Building the Kantorovich potential of three electrons on 11 sites of a square lattice

A finite lattice model has three electrons, at most one per site. The sites are A (0,0), B (1,0), C (2,0), D (0,1), E (1,1), F (2,1), G (3,1), H (0,2), J (1,2), K (2,2), L (3,2):

  A B C
  D E F G
  H J K L

The Coulomb pair energy 120/r is rounded to w = 120, 85, 60, 54, 42, 40, 38, 33 at squared distances r² = 1, 2, 4, 5, 8, 9, 10, 13. The mean occupations are ρ = A 0.2, B 0.2, C 0.5, D 0.2, E 0.3, F 0.5, G 0.1, H 0.1, J 0.4, K 0.4, L 0.1. A plan is a mixture of configurations (lists of occupied sites) with these means, and V is the least mean repulsion of any plan. No quantum state with these occupations has less.

The pair energies are
    B   C   D   E   F   G   H   J   K   L
A 120  60 120  85  54  38  60  54  42  33
B     120  85 120  85  54  54  60  54  42
C          54  85 120  85  42  54  60  54
D             120  60  40 120  85  54  38
E                 120  60  85 120  85  54
F                     120  54  85 120  85
G                          38  54  85 120
H                             120  60  40
J                                 120  60
K                                     120

Given any potential u on the sites, call a configuration's repulsion minus its sum of u its net energy. If c is the lowest of the 165 net energies, averaging gives V ≥ c + Σ u_i ρ_i. Start from the potential of ρ less the one unit of charge nearest the site (its own first), rounded: u = A 103, B 144, C 136, D 120, E 185, F 184, G 121, H 103, J 145, K 148, L 102. The lowest is BFJ, with c = 230 − 144 − 184 − 145 = −243, so V ≥ −243 + 438.7 = 195.7.

If every lowest configuration has at most k electrons in a set S, but ρ(S) > k, raising u on S by δ gains δ(ρ(S) − k), until a fuller configuration ties. Each step scans many sets for an S with a large gain. It lists the configurations that are lowest, then one that ties with them soonest and its present net energy.
1. S = ACDEFGHL has ρ = 2 but gets 1 from BFJ. AFJ has 2 there, at 193 − 103 − 184 − 145 = −239, so δ = 4. Now u = (107, 144, 140, 124, 189, 188, 125, 107, 145, 148, 106), c = −247, V ≥ 199.7.
2. S = CFG has ρ = 1.1 but gets 1 from AFJ, BFJ, CEK. CEG has 2 there, at 230 − 140 − 189 − 125 = −224, so δ = 23. Now u = (107, 144, 163, 124, 189, 211, 148, 107, 145, 148, 106), c = −270, V ≥ 202.
3. S = DL has ρ = 0.3 but gets none from AFJ, BFJ, CEG, CEK. CDK has 1 there, at 168 − 163 − 124 − 148 = −267, so δ = 3. Now u = (107, 144, 163, 127, 189, 211, 148, 107, 145, 148, 109), c = −270, V ≥ 202.9.
4. S = CFGHJKL has ρ = 2.1 but gets 2 from AFJ, BFJ, CDK, CEG, CEK. CFH has 3 there, at 216 − 163 − 211 − 107 = −265, so δ = 5. Now u = (107, 144, 168, 127, 189, 216, 153, 112, 150, 153, 114), c = −280, V ≥ 203.4.
5. S = FGKL has ρ = 1.1 but gets 1 from AFJ, BFJ, CDK, CEG, CEK, CFH. DFG has 2 there, at 220 − 127 − 216 − 153 = −276, so δ = 4. Now u = (107, 144, 168, 127, 189, 220, 157, 112, 150, 157, 118), c = −284, V ≥ 203.8.
6. S = L has ρ = 0.1 but gets none from AFJ, BFJ, CDK, CEG, CEK, CFH, DFG. CEL has 1 there, at 193 − 168 − 189 − 118 = −282, so δ = 2. Now u = (107, 144, 168, 127, 189, 220, 157, 112, 150, 157, 120), c = −284, V ≥ 204.
7. S = GHJKL has ρ = 1.1 but gets 1 from AFJ, BFJ, CDK, CEG, CEK, CEL, CFH, DFG, DFL. BGJ has 2 there, at 168 − 144 − 157 − 150 = −283, so δ = 1. Now u = (107, 144, 168, 127, 189, 220, 158, 113, 151, 158, 121), c = −285, V ≥ 204.1.

The lowest configurations can now be mixed into ρ, and such a plan attains the bound:
probability | configuration | repulsion | sum of u
0.3 | CEK | 85 + 60 + 85 = 230 | 515
0.2 | AFJ | 54 + 54 + 85 = 193 | 478
0.1 | BFJ | 85 + 60 + 85 = 230 | 515
0.1 | BGJ | 54 + 60 + 54 = 168 | 453
0.1 | CDK | 54 + 60 + 54 = 168 | 453
0.1 | CFH | 120 + 42 + 54 = 216 | 501
0.1 | DFL | 60 + 38 + 85 = 183 | 468
Hence V = 0.3·230 + 0.2·193 + 0.1·230 + 0.1·168 + 0.1·168 + 0.1·216 + 0.1·183 = 204.1, which is 127.46 below the mean field, Σ_{i<j} w_ij ρ_i ρ_j = 331.56. Relative to that 127.46, the gap was 6.6% initially, 1.6% after step 2, 0.55% after step 4 and 0.078% after step 6.

Other starting points would have given:
trial potential | u, rounded | lowest | V ≥ | gap
zero | 0, 0, 0, 0, 0, 0, 0, 0, 0, 0, 0 | AHL | 133 | 56%
the Hartree potential Σ_{j≠i} w_ij ρ_j | 182, 240, 196, 209, 269, 244, 218, 200, 217, 220, 196 | BGH | 151.1 | 42%
the Fermi–Amaldi potential, 2/3 of Σ_{j≠i} w_ij ρ_j | 121, 160, 131, 140, 180, 162, 146, 133, 144, 147, 131 | BGH | 149.1 | 43%